Quantum bond vibrations in a C₁₈H₁₂ skeleton with one four-membered ring, one six-membered ring and two seven-membered rings

In a Su–Schrieffer–Heeger model without Coulomb terms, 18 π electrons in all, each of spin ½, move on 18 carbon atoms, bonded along 1–2–3–4–5–6–7–2, 1–18–3, 4–12–11–10–9–8–5, 8–17–16–15–14–13–9. The one-electron matrix h has −t on each of the 21 bonds, and each t is the coordinate of its own untruncated oscillator, with the potential (t − 1)²/κ and the quantum ω. In units of an unstrained bond's hopping, κ = 0.6 and ω = 0.2. Enclose the ground energy E, counted from the free oscillators' zero-point energy.

Bounds are rounded outwards (lower ones down, upper ones up), and both terms of a bond's energy are rounded so as to lower it. The tables' gaps come from the printed numbers.

At t = 1, det(x + h) = x¹⁸ − 21x¹⁶ + 178x¹⁴ − 788x¹² − 4x¹¹ + 1967x¹⁰ + 44x⁹ − 2778x⁸ − 164x⁷ + 2093x⁶ + 248x⁵ − 710x⁴ − 134x³ + 60x² + 8x − 1. The occupied Hückel levels are −2.507, −2.192, −1.723, −1.606, −1.382, −1.190, −1.022, −0.278, −0.085, which before rounding give −23.969. A Lewis structure that doubles 1–18, 2–3, 4–12, 5–8, 6–7, 9–13, 10–11, 14–15, 16–17, at t = 1.6, gives E ≤ −9·2.6 = −23.4.

At any geometry the electrons' energy is at least −tr|X|, with X = h − μ, and tr|X| ≤ tr(A + XA⁻¹X)/2 for every matrix A > 0. That is quadratic in the t's, so H lies above a set of softened harmonic oscillators. For μ = 0 and a diagonal A, each atom adds −A/2. A bond gains −ct², with c the mean of 1/A on its two atoms, and its ground energy is −c/(1 − κc) + (ω/2)(√(1 − κc) − 1).
A = 2.1, as in McClelland's bound, gives E ≥ −18·1.05 − 21(0.6667 + 0.0155) = −33.2262. Better, take A = 2 on the twelve atoms with two bonds and 2.4 on the six atoms with three bonds:
eight bonds of type 2–2: c = 1/2, 1 − κc = 7/10, energy −0.7143 − 0.0164
eight bonds of type 2–3: c = 11/24, 1 − κc = 29/40, energy −0.6322 − 0.0149
five bonds of type 3–3: c = 5/12, 1 − κc = 3/4, energy −0.5556 − 0.0134
So E ≥ −(12·2 + 6·2.4)/2 − 8·0.7307 − 8·0.6471 − 5·0.569 = −33.0674.

From above, relaxing the bonds to t = 1 + κp, with p the bond order, moves the levels to −3.31, −2.91, −2.34, −2.19, −1.86, −1.66, −1.38, −0.61, −0.18, at an elastic cost of 4.496. From the unrounded levels, that determinant gives E ≤ −28.350, and mixing in states with one phonon and one electron–hole pair gives E ≤ −28.477 (50 ms). The unrounded levels' HOMO–LUMO gap goes from 0.305 to 0.653. The tables give upper minus lower bound relative to the upper bound's gain over Hückel, here 4.508. The choice A = |X|, with μ at the Fermi level, makes the inequality exact at one geometry. At the relaxed one its diagonal is 1.62, 1.96, 1.90, 2.09, 2.06, 1.76, 1.82, 2.01, 2.06, 1.68, 1.82, 1.69, 1.71, 1.79, 1.74, 1.78, 1.71, 1.64. The first two rows are worked above, and each later bound is a separate certificate with a full matrix A.
A | E ≥ | gap
a number | −33.2262 | 105%
by number of bonds | −33.0674 | 102%
|X| with every t ≈ 1.34 | no bound: the oscillators are unstable | undefined
|X| at the relaxed geometry | −29.085 | 13%
optimized (30 ms) | −29.013 | 12%

At the relaxed geometry the comparison potential touches the true one and is convex, so for classical nuclei that geometry is the global minimum (to 10⁻⁶ in energy). The optimized A leaves frequencies of 0.41 to 0.88 times ω. Against the determinant it loses 0.663, 7.7% of that in the potential's minimum and 92.3% in zero-point energy, while the phonon admixture gains 0.127. Uncertified:
bonds | Hückel p | relaxed t | mean t in the lower bound
1–2 | 0.34 | 1.12 | 1.16
1–18 | 0.76 | 1.54 | 1.49
2–3 | 0.43 | 1.30 | 1.28
2–7 | 0.71 | 1.45 | 1.42
3–4 | 0.64 | 1.42 | 1.38
3–18 | 0.37 | 1.14 | 1.17
4–5 | 0.43 | 1.27 | 1.27
4–12 | 0.52 | 1.25 | 1.28
5–6 | 0.68 | 1.43 | 1.39
5–8 | 0.45 | 1.22 | 1.25
6–7 | 0.58 | 1.33 | 1.35
8–9 | 0.46 | 1.25 | 1.26
8–17 | 0.63 | 1.43 | 1.38
9–10 | 0.60 | 1.41 | 1.36
9–13 | 0.52 | 1.26 | 1.29
10–11, 16–17 | 0.61 | 1.31 | 1.35
11–12 | 0.69 | 1.47 | 1.42
13–14 | 0.71 | 1.47 | 1.43
14–15 | 0.59 | 1.29 | 1.33
15–16 | 0.68 | 1.46 | 1.40

one change | range of relaxed t | E ≥, relaxed A | E ≥, optimized A | E ≤ | gap
ω = 0.03 | as above | −28.461 | −28.458 | −28.371 | 2.0%
ω = 0.3 | as above | −29.452 | −29.310 | −28.530 | 17%
ω = 0.5 | as above | −30.186 | −29.862 | −28.623 | 27%
ω = 1 | as above | −32.022 | −31.095 | −28.804 | 47%
κ = 0.1 | 1.03 to 1.08 | −24.841 | −24.834 | −24.714 | 16%
κ = 0.2 | 1.06 to 1.16 | −25.705 | −25.684 | −25.461 | 15%
κ = 0.3 | 1.08 to 1.25 | −26.561 | −26.524 | −26.210 | 14%
κ = 1.2 | 1.17 to 2.14 | unstable | −33.956 | −33.140 | 8.9%
κ = 1.5 | 1.19 to 2.44 | unstable | −36.440 | −35.533 | 7.8%